Proving Temple's hypothesis for ¹A₁, ³B₂ and ¹B₂ in two electrons on three charges 5/4 (isosceles triangle with apex angle 90°, R = 1.25 bohr)

Two electrons move in the continuum around fixed point charges: X(1) and X(3) are each a distance R from X(2), at an angle of 90°, where R = 1.25. In atomic units Ĥ = h₁ + h₂ + 1/r₁₂, with h = −∇²/2 − (5/4)/r_X(1) − (5/4)/r_X(2) − (5/4)/r_X(3). Energies omit the Coulomb energy among the centres, 2·(25/16)/1.25 + (25/16)/1.768 ≈ 3.384. The point group is C2v, with X(1) at (0, 0.88, −0.29), X(2) at (0, 0, 0.59) and X(3) at (0, −0.88, −0.29). In each of the sectors ¹A₁ (totally symmetric), ³B₂ (transforming like y) and ¹B₂, the levels are E₀ ≤ E₁ ≤ …, with each multiplet counted once. How much repulsion must a bound on E₁ keep for Temple's inequality to bound E₀?

Bounds are rounded outwards (lower ones and ρ down, upper ones up). Gaps and widths come from the printed numbers, and the gaps are rounded up.

For a normalized ψ of K symmetrized correlated Gaussians, λ = ⟨Ĥ⟩ is an upper bound and r = (Ĥ − λ)ψ is the residual. If λ < ρ ≤ E₁, then (Ĥ − E₀)(Ĥ − ρ) ≥ 0, which gives Temple's E₀ ≥ λ − ‖r‖²/(ρ − λ). Even with half its kinetic energy, h is certified to stay above −3.9. So with T the electrons' kinetic energy and any s > 0, Ĥ + c ≥ (T + s)/2 for c = 7.8 + s/2. Dividing the product by Ĥ + c discounts the residual's short wavelengths, and gives the weighted bound E₀ ≥ λ − μ(ρ + c)/(ρ − λ) for a certified μ ≥ 2⟨r|(T + s)⁻¹|r⟩. Both norms are rounded up far enough to cover the rounding of λ.

The states of h below −0.327 are counted by the eigenvalues above 1 of its Birman–Schwinger kernel. Expanding that in 1518 Sturmians, with a bound on the rest, shows that eigenvalue number 31 is at most 0.959, so there are only 30: 13×a₁ + 7×b₂ + 7×b₁ + 3×a₂. Gaussian orbitals |i⟩ approximate those, and 5×a₁ + 2×b₂ + a₂ + 2×b₁ more, marked °, allow for correlation. Bounds on their residuals prove h ≥ Σ eᵢ|i⟩⟨i| − 0.327(1 − P), where P projects on all 40. These are the main ones used below, with their radius about the centre of charge, their mean inverse distance from each kind of centre (which shows where they sit) and their e:

orbital | √⟨r²⟩ | ⟨1/r_X(1)⟩ | ⟨1/r_X(2)⟩ | e
1a₁ | 1.06 | 1.00 | 1.29 | −2.9181
1b₂ | 1.50 | 1.05 | 0.72 | −1.9053
2a₁ | 1.63 | 0.73 | 0.98 | −1.6062
3a₁ | 2.7 | 0.46 | 0.54 | −1.0926
2b₂ | 3.0 | 0.45 | 0.44 | −0.8279
3b₂ | 3.6 | 0.40 | 0.36 | −0.7730
6a₁ | 3.8 | 0.34 | 0.39 | −0.7157
7b₂ | 6.6 | 0.22 | 0.21 | −0.4316
15a₁° | 3.6 | 0.57 | 0.89 | −0.1259
9b₂° | 3.2 | 0.87 | 0.67 | −0.0890
18a₁° | 1.8 | 0.81 | 1.40 | 0.3001

Without repulsion a configuration has its bare energy, the sum of its e. A state with an electron outside P is only known to lie above −2.9181 − 0.327 = −3.2451, a ceiling on every bound from these orbitals. Bazley's projection restores part of the repulsion: by Cauchy–Schwarz, 1/r₁₂ is at least the operator that is (Q r₁₂ Q)⁻¹ on a set Q of configurations and 0 elsewhere, so that replacement lowers every level. A bound is set either by an eigenvalue of the matrix inside Q or by something left outside. Q starts from the lowest two configurations. Each later step adds the lowest one outside if that holds the bound down, and otherwise the one that gains most at that step. The first few give a certificate: with their bare energies D on a diagonal and a rounded matrix M ≥ Q r₁₂ Q, completing squares in D + M⁻¹ − x leaves as many negative ones as there are eigenvalues below x. That is done with the exact M⁻¹ and shown rounded, without terms under 0.0005, and rounding M and x can leave it a little below the table's row for the same configurations. The conclusions use each table's last row, and not these short certificates. Each table also shows how far below λ the two bounds on E₀ fall with that ρ, rounded up.

¹A₁ has 18·19/2 (a₁⊗a₁) + 9·10/2 (b₂⊗b₂) + 9·10/2 (b₁⊗b₁) + 4·5/2 (a₂⊗a₂) = 271 configurations. With K = 256 (83 s), λ = −4.96818635, ‖r‖² = 0.0194, s = 2, c = 8.8 and μ = 1.22×10⁻⁶.

added to Q | its bare energy | ρ set by | ρ | ρ − λ | Temple gap | weighted gap
nothing |  | 1a₁ 2a₁ | −4.525 | 0.44318635 | 0.0438 | 0.00001177
(1a₁)² | −2.9181 − 2.9181 = −5.8362 | 1a₁ 2a₁ | −4.525 | 0.44318635 | 0.0438 | 0.00001177
1a₁ 2a₁ | −2.9181 − 1.6062 = −4.5243 | 1a₁ 3a₁ | −4.011 | 0.95718635 | 0.0203 | 0.00000611
1a₁ 3a₁ | −2.9181 − 1.0926 = −4.0107 | Q's matrix | −3.889 | 1.07918635 | 0.0180 | 0.00000556
1a₁ 6a₁ | −2.9181 − 0.7157 = −3.6338 | Q's matrix | −3.880 | 1.08818635 | 0.0179 | 0.00000552
1a₁ 15a₁° | −2.9181 − 0.1259 = −3.0440 | Q's matrix | −3.875 | 1.09318635 | 0.0178 | 0.00000550
1a₁ 18a₁° | −2.9181 + 0.3001 = −2.6180 | Q's matrix | −3.870 | 1.09818635 | 0.0177 | 0.00000548
all 271 |  | Q's matrix | −3.822 | 1.14618635 | 0.0170 | 0.00000530

Dropping the repulsion already gives ρ > λ. For the first three, with x = −3.89:

rows of M | rows of M⁻¹, to four decimals | diagonal of D + M⁻¹ − x
1.365  −0.107  −0.352 | 0.7620  0.0485  0.0994 | −1.1842
−0.107  1.588  0.046 | 0.0485  0.6331  −0.0045 | −0.0012
−0.352  0.046  2.675 | 0.0994  −0.0045  0.3870 | 0.2663

The quadratic form is about −1.184(v₁ − 0.041v₂ − 0.084v₃)² + 0.275(v₃ − 0.002v₂)² + 0.0008v₂². Outside Q nothing is below (1b₂)² at −3.8106, so E₁ ≥ −3.89, against the table's −3.889.

³B₂ has 18·9 (a₁⊗b₂) + 9·4 (b₁⊗a₂) = 198 configurations. With K = 256 (82 s), λ = −4.26056148, ‖r‖² = 0.0180, s = 2, c = 8.8 and μ = 1.48×10⁻⁶.

added to Q | its bare energy | ρ set by | ρ | ρ − λ | Temple gap | weighted gap
nothing |  | 1a₁ 2b₂ | −3.746 | 0.51456148 | 0.0350 | 0.00001454
1a₁ 1b₂ | −2.9181 − 1.9053 = −4.8234 | 1a₁ 2b₂ | −3.746 | 0.51456148 | 0.0350 | 0.00001454
1a₁ 2b₂ | −2.9181 − 0.8279 = −3.7460 | 1a₁ 3b₂ | −3.692 | 0.56856148 | 0.0317 | 0.00001330
1a₁ 3b₂ | −2.9181 − 0.7730 = −3.6911 | 1b₂ 2a₁ | −3.512 | 0.74856148 | 0.0241 | 0.00001046
1b₂ 2a₁ | −1.9053 − 1.6062 = −3.5115 | Q's matrix | −3.422 | 0.83856148 | 0.0215 | 0.00000950
1a₁ 9b₂° | −2.9181 − 0.0890 = −3.0071 | Q's matrix | −3.418 | 0.84256148 | 0.0214 | 0.00000946
1a₁ 7b₂ | −2.9181 − 0.4316 = −3.3497 | Q's matrix | −3.416 | 0.84456148 | 0.0214 | 0.00000944
all 198 |  | Q's matrix | −3.405 | 0.85556148 | 0.0211 | 0.00000934

Dropping the repulsion already gives ρ > λ. For the first three, with x = −3.422:

rows of M | rows of M⁻¹, to four decimals | diagonal of D + M⁻¹ − x
1.967  −0.138  −0.284 | 0.5157  0.0209  0.0404 | −0.8857
−0.138  2.925  0.245 | 0.0209  0.3447  −0.0224 | 0.0207
−0.284  0.245  3.501 | 0.0404  −0.0224  0.2905 | 0.0214

The quadratic form is about −0.886(v₁ − 0.024v₂ − 0.046v₃)² + 0.0232(v₃ − 0.925v₂)² + 0.0014v₂². Outside Q nothing is below 1b₂ 2a₁ at −3.5115, so E₁ ≥ −3.5115.

¹B₂ has 18·9 (a₁⊗b₂) + 9·4 (b₁⊗a₂) = 198 configurations. With K = 256 (78 s), λ = −4.0002384, ‖r‖² = 0.0230, s = 2, c = 8.8 and μ = 2.71×10⁻⁶.

added to Q | its bare energy | ρ set by | ρ | ρ − λ | Temple gap | weighted gap
nothing |  | 1a₁ 2b₂ | −3.746 | 0.2542384 | 0.0905 | 0.0000539
1a₁ 1b₂ | −2.9181 − 1.9053 = −4.8234 | 1a₁ 2b₂ | −3.746 | 0.2542384 | 0.0905 | 0.0000539
1a₁ 2b₂ | −2.9181 − 0.8279 = −3.7460 | 1a₁ 3b₂ | −3.692 | 0.3082384 | 0.0747 | 0.0000450
1a₁ 3b₂ | −2.9181 − 0.7730 = −3.6911 | 1b₂ 2a₁ | −3.512 | 0.4882384 | 0.0472 | 0.0000294
1b₂ 2a₁ | −1.9053 − 1.6062 = −3.5115 | Q's matrix | −3.412 | 0.5882384 | 0.0391 | 0.0000249
1a₁ 9b₂° | −2.9181 − 0.0890 = −3.0071 | Q's matrix | −3.407 | 0.5932384 | 0.0388 | 0.0000247
1b₂ 3a₁ | −1.9053 − 1.0926 = −2.9979 | Q's matrix | −3.404 | 0.5962384 | 0.0386 | 0.0000246
all 198 |  | Q's matrix | −3.393 | 0.6072384 | 0.0379 | 0.0000242

Dropping the repulsion already gives ρ > λ. For the first three, with x = −3.412:

rows of M | rows of M⁻¹, to four decimals | diagonal of D + M⁻¹ − x
1.424  −0.144  −0.369 | 0.7246  0.0295  0.0748 | −0.6868
−0.144  2.906  0.248 | 0.0295  0.3474  −0.0216 | 0.0134
−0.369  0.248  3.479 | 0.0748  −0.0216  0.2969 | 0.0178

The quadratic form is about −0.687(v₁ − 0.043v₂ − 0.109v₃)² + 0.0259(v₃ − 0.710v₂)² + 0.0016v₂². Outside Q nothing is below 1b₂ 2a₁ at −3.5115, so E₁ ≥ −3.5115.

Below, E₀ is enclosed by λ and the smallest gap. Separate Ritz calculations bound E₁ from above. The width of E₀'s enclosure is given relative to the ionization energy (the ion's ground energy, from a separate trial function, less this level's upper bound: −2.917 + 4.968 = 2.051 for ¹A₁, −2.917 + 4.260 = 1.343 for ³B₂, −2.917 + 4.000 = 1.083 for ¹B₂).

sector | leading configurations of E₀ → E₁ (uncertified) | E₀ | width | E₁ | E₁ − E₀
¹A₁ | (1a₁)² (96%) → 1a₁ 2a₁ (87%) | [−4.96819165, −4.96818635] | 0.00026% | [−3.822, −3.788] | [1.146, 1.181]
³B₂ | 1a₁ 1b₂ (98%) → 1a₁ 2b₂ (45%) | [−4.26057082, −4.26056148] | 0.00070% | [−3.405, −3.397] | [0.855, 0.864]
¹B₂ | 1a₁ 1b₂ (92%) → 1a₁ 2b₂ (72%) | [−4.0002626, −4.0002384] | 0.0022% | [−3.393, −3.379] | [0.607, 0.622]

The second Ritz value of ψ's Gaussians, −3.781 in ¹A₁, −3.381 in ³B₂ and −3.366 in ¹B₂, is above E₁ and would be a false ρ. The lowest triplet is ³B₂, as the same methods give ³A₁ ≥ −3.9767, ³B₁ ≥ −3.7565 and ³A₂ ≥ −3.3519.